Glauber dynamics of a lattice gas on the sawtooth chain

Every site of the sawtooth chain (each base site has 2 base bonds and 2 slanted bonds; each tip site has 2 slanted bonds) has a particle (●) or none (○). A configuration's weight has a factor 1/2 per base bond with both ends occupied, 3 per slanted bond with both ends occupied, 2 per particle on base sites and 1/3 per particle on tip sites. At rate 1 each site is redrawn given the rest. Bound the generator's least nonzero decay rate Δ, for all large periodic systems whose length is a multiple of 6 cells.

All bounds and ranges are rounded outwards (lower limits down, upper ones up). The percentage width comes from the printed bounds.

Dobrushin's bound. A one-site difference between two coupled copies heals at rate 1. It spreads to a neighbour no faster than its influence, the total variation by which it changes that neighbour's law. So Δ ≥ 1 − Σ influence. Throughout, outside neighbours are treated as independent, even if shared or adjacent, which only adds cases. A site's law, as one neighbour (the partner) changes, with one row for each value of its odds:
other neighbours | odds ●:○ without the partner | P(●) if the partner is ●, ○ | influence
base site, base bond (largest only):
base ●, slanted ●● | 9:1 | 9/11, 9/10 | 9/110
base ●, slanted ●○ | 3:1 | 3/5, 3/4 | 3/20
base ●, slanted ○○ | 1:1 | 1/3, 1/2 | 1/6
base ○, slanted ●○ | 6:1 | 3/4, 6/7 | 3/28
base ○, slanted ○○ | 2:1 | 1/2, 2/3 | 1/6
base site, slanted bond (largest only):
base ●●, slanted ● | 3:2 | 9/11, 3/5 | 12/55
base ●●, slanted ○ | 1:2 | 3/5, 1/3 | 4/15
base ●○, slanted ● | 3:1 | 9/10, 3/4 | 3/20
base ●○, slanted ○ | 1:1 | 3/4, 1/2 | 1/4
base ○○, slanted ○ | 2:1 | 6/7, 2/3 | 4/21
tip site, slanted bond:
slanted ● | 1:1 | 3/4, 1/2 | 1/4
slanted ○ | 1:3 | 1/2, 1/4 | 1/4
Here weighting base and tip sites 4:3 multiplies each term by the neighbour's weight over the site's, and 1 − max(2·1/6 + (3/2)·1/4, (8/3)·4/15) gives Δ ≥ 13/45.

Pairs. Minus the generator is a sum H of projectors hₓ = 1 − (conditional average over site x), which commute unless adjacent, so H² ≥ H + Σ{h,h′} over bonds. Also {h,h′} ≥ −c(th + h′/t) for any t > 0, with c the two sites' maximal correlation given the rest. The largest distinct values:
bond | their odds without each other | joint weights | c²
base | 3:1, 3:1 | [[9,6], [6,2]] | 18²/(15·8·15·8) = 9/400
base | 3:1, 1:1 | [[3,6], [2,2]] | 6²/(9·4·5·8) = 1/40
base | 1:1, 1:1 | [[1,2], [2,2]] | 2²/(3·4·3·4) = 1/36
base | 1:1, 6:1 | [[3,1], [6,1]] | 3²/(4·7·9·2) = 1/56
slanted | 3:2, 1:1 | [[9,3], [2,2]] | 12²/(12·4·11·5) = 3/55
slanted | 1:2, 1:1 | [[3,1], [2,2]] | 4²/(4·4·5·3) = 1/15
slanted | 1:1, 1:1 | [[3,1], [1,1]] | 2²/(4·2·4·2) = 1/16
slanted | 2:1, 1:1 | [[6,2], [1,1]] | 4²/(8·2·7·3) = 1/21
So c ≤ 1/6 on base bonds and 0.2582 on slanted bonds. Then weighting base and tip sites 4:3 multiplies each term by the neighbour's weight over the site's, and 1 − max(2·1/6 + (3/2)·0.2582, (8/3)·0.2582) gives Δ ≥ 0.279.

The coefficient of h may depend on the other sites, which h leaves alone. An exact check shows {h,h′} + ah + a′h′ ≥ 0 with these a, listed by the site's odds without its partner, for partner ●, ○:
base site, base bond: 9:1 → 0.08, 0.14; 18:1 → 0.05, 0.09; 3:1 → 0.13, 0.22; 6:1 → 0.1, 0.18; 1:1 → 0.12, 0.2; 2:1 → 0.13, 0.23
base site, slanted bond: 3:2 → 0.24, 0.13; 1:2 → 0.26, 0.2; 3:1 → 0.23, 0.07; 1:1 → 0.26, 0.15; 6:1 → 0.23, 0.02; 2:1 → 0.26, 0.09
tip site, slanted bond: 1:1 → 0.32, 0.27; 1:3 → 0.36, 0.32
Over its bonds, a site's a add up, for example, to 2·0.13 + 0.13 + 0.26 = 0.65 amid base ●●, slanted ●○ (base); 2·0.12 + 2·0.2 = 0.64 amid base ●●, slanted ○○ (base); 0.22 + 0.1 + 0.07 + 0.26 = 0.65 amid base ●○, slanted ●○ (base); 0.2 + 0.13 + 2·0.15 = 0.63 amid base ●○, slanted ○○ (base); 2·0.32 = 0.64 amid slanted ●● (tip); 0.27 + 0.36 = 0.63 amid slanted ●○ (tip); 2·0.32 = 0.64 amid slanted ○○ (tip). The largest possible sum is 0.65, so Δ ≥ 0.35.

Clusters. A semidefinite program shares the products in H² among the bonds and the connected sets of k sites, so that each set's Σb{h,h′} + Σah is ≥ 0 for every boundary. Then Δ ≥ 1 − Σa, summed over the sets that contain a site.
k | shapes | boundary cases | Δ ≥ (each a constant) | Δ ≥ (each a depends on the neighbours) | unknowns in the latter | seconds
2 | 2 | 33 | 0.290 | 0.374 | 28 | 0.03
3 | 4 | 163 | 0.625 | 0.6446 | 122 | 0.4
4 | 5 | 448 | 0.634 | 0.6462 | 230 | 5
Without the positive products of non-neighbours, k = 4 gives 0.6447.

Upper bound. Δ ≤ ⟨H²⟩/⟨H⟩ for any test function. Take Σεₓuₓ, with u = 1, 0 on ●, ○ and ε of one sign, of size 3:4 on base and tip sites. With dₓ = hₓuₓ, the ratio is 1 + 2Σ_bonds Re(ε*ε′)⟨dd′⟩/Σ_sites |ε|²⟨d²⟩. Each average lies between its extremes over all boundary conditions of a surrounding patch:
patch | ⟨d²⟩ base | ⟨d²⟩ tip | ⟨dd′⟩ base | ⟨dd′⟩ slanted | Δ ≤
7 sites (0.02 s) | 0.174 to 0.185 | 0.214 to 0.216 | 0.0207 to 0.0231 | −0.0463 to −0.0435 | 0.674
10 sites (0.03 s) | 0.179 to 0.181 | 0.2146 to 0.2155 | 0.0213 to 0.0225 | −0.0453 to −0.0448 | 0.657
14 sites (0.05 s) | 0.1799 to 0.1801 | 0.21507 to 0.21514 | 0.02193 to 0.02202 | −0.04502 to −0.04498 | 0.6519
20 sites (1 s) | 0.180003 to 0.180009 | 0.215099 to 0.2151 | 0.021966 to 0.021968 | −0.045003 to −0.045 | 0.6514
Per cell, the last is 1 + (18·0.021968 − 48·0.045)/(9·0.180009 + 16·0.2151). So 0.6462 ≤ Δ ≤ 0.6514, a width of 0.80% of the upper bound.